Bounds on the pair-binding energy of a nine-site piece of the triangular lattice in the attractive Hubbard model

The sites, with one orbital each, lie on a triangular grid:

   1
 2   3   4   5
   6       7
 8   9

The 12 nearest-neighbour bonds are 1–2–3–4–5, 8–9, 1–3, 2–6, 3–6, 4–7, 5–7, 6–8 and 6–9. The Hamiltonian is H = −t Σ hᵢⱼ + Σ εᵢnᵢ + U Σ nᵢ↑nᵢ↓, where hᵢⱼ = Σσ (c†ᵢσ cⱼσ + h.c.) hops along a bond. Here t = 1 and U = −1, so energies are in units of t. The site energy εᵢ is 1 on sites 8 and 9, and 0 elsewhere.

E(N) is the lowest energy of this finite lattice model with N electrons and any spin. We bound Δ = E(8) + E(6) − 2E(7).

Bounds are rounded outwards (lower ones down, upper ones up). Differences and percentages come from the printed numbers.

The one-electron levels are −2.893, −1.977, −1, 0.409, 0.771, 1, 1.568, 2 and 2.122, so seven free electrons leave an open shell, with one in the orbital at 0.409. Site by site, the frontier orbital is (0.39, 0.33, −0.49, −0.49, 0.35, −0.04, 0.35, 0.09, 0.09) at 0.409.

energy | N = 6 | N = 7 | N = 8 | second difference
free electrons | −11.740 | −11.331 | −10.922 | 0.000
least interaction energy | −3 | −3 | −4 | −1
best determinant found (upper bounds) | −12.787 | −12.720 | −12.832 | −0.179
Lanczos vector (upper bounds) | −12.887 | −12.825 | −12.998 | −0.235

The Lanczos vectors have spins 0, 1/2 and 0. To prove Δ < 0, a lower bound on E(7) must exceed the mean of its neighbours' upper bounds, −12.9425. For each N we minimize ⟨H⟩ over moments for which ⟨A†B⟩ is a positive semidefinite matrix and ⟨A†(Σnᵢ − N)⟩ = 0, averaging over the four permutations of the sites that preserve H, and verify the dual solution in interval arithmetic. For N = 7 every multiplet has a member with total Sᶻ = ½, so that is fixed too. Rung 0 draws A and B from 1, cᵢσ, nᵢ, nᵢ↑nᵢ↓, cᵢ↑cᵢ↓ and the spins Sᵢ, and each later rung adds a family, all together with adjoints, spin-rotated images and i ↔ j.

rung | added | most moments | seconds | E(6) ≥ | E(7) ≥ | E(8) ≥ | Δ ≥ | Δ ≤
0 | – | 314 | 0.2 | −14.740 | −14.331 | −14.922 | −4.012 | 2.777
1 | nᵢ↓cᵢ↑ on the 9 sites | 448 | 0.3 | −12.933 | −12.936 | −13.197 | −0.480 | −0.013
2 | c†ⱼ↓cᵢ↑cᵢ↓ on the 12 bonds | 1076 | 1.6 | −12.919 | −12.877 | −13.128 | −0.397 | −0.131
3 | nᵢcⱼ↑ on the 12 bonds | 2000 | 5.8 | −12.895 | −12.841 | −13.034 | −0.279 | −0.203
4 | c†ᵢσ cⱼσ′ and cᵢσ cⱼσ′ on the 12 bonds | 2778 | 14 | −12.895 | −12.839 | −13.030 | −0.275 | −0.207
5 | c†ₖ↓cᵢ↑cᵢ↓ on the 10 pairs i, k two bonds apart | 3692 | 28 | −12.891 | −12.834 | −13.021 | −0.262 | −0.217
6 | nᵢcₖ↑ on the 10 pairs i, k two bonds apart | 4483 | 52 | −12.890 | −12.832 | −13.014 | −0.254 | −0.221

Rung 1 is the first to prove Δ < 0, so no chemical potential makes N = 7 the ground state. Moving one electron between two separate copies that hold 7 each lowers their total energy by 0.221 to 0.254. Rung 3 shows that the determinants' −0.179 is too high. The last brackets on the three energies are 0.003, 0.007 and 0.016 wide, which makes that on Δ 0.033 wide, or 14% of the trial states' |Δ|.

Rung 4 gives these bounds when it is told less about the sector. With only the mean number fixed, it admits an equal mixture of 6 and 8 electrons, so no list of operators could prove Δ < 0.

rung 4 with | E(6) ≥ | E(7) ≥ | E(8) ≥ | Δ ≥ | Δ ≤
no condition on Sᶻ | −12.895 | −12.970 | −13.030 | −0.275 | 0.055
only ⟨Σnᵢ⟩ = N | −12.895 | −12.997 | −13.030 | −0.275 | 0.109

These are some of the last rung's uncertified moments, with the symmetry-averaged trial states' in brackets.

moment | N = 6 | N = 7 | N = 8
⟨n₁⟩ | 0.737 (0.736) | 0.915 (0.911) | 1.073 (1.065)
⟨n₂⟩ | 0.605 (0.605) | 0.692 (0.692) | 0.803 (0.802)
⟨n₃⟩ | 0.680 (0.680) | 0.929 (0.930) | 1.153 (1.159)
⟨n₄⟩ | 0.723 (0.722) | 0.968 (0.969) | 1.194 (1.202)
⟨n₅⟩ | 0.637 (0.637) | 0.752 (0.753) | 0.884 (0.886)
⟨n₆⟩ | 1.050 (1.050) | 1.049 (1.050) | 1.048 (1.048)
⟨n₈⟩ | 0.466 (0.466) | 0.472 (0.471) | 0.480 (0.475)
Σ⟨nᵢ↑nᵢ↓⟩ | 1.269 (1.264) | 1.631 (1.617) | 2.290 (2.263)

Around other electron numbers, rung 3 gives:

N | E(N) ≥ | E(N) ≤ | Δ ≥ | trial Δ | Δ ≤
3 | −8.051 | −8.048 | – | – | –
4 | −10.367 | −10.364 | 1.159 | 1.166 | 1.172
5 | −11.518 | −11.514 | −0.234 | −0.223 | −0.215
6 | −12.895 | −12.887 | 1.415 | 1.435 | 1.451
7 | −12.841 | −12.825 | −0.279 | −0.235 | −0.203
8 | −13.034 | −12.998 | 0.499 | 0.545 | 0.617
9 | −12.656 | −12.626 | −0.372 | −0.315 | −0.255
10 | −12.590 | −12.569 | 0.463 | 0.535 | 0.577
11 | −12.019 | −11.977 | – | – | –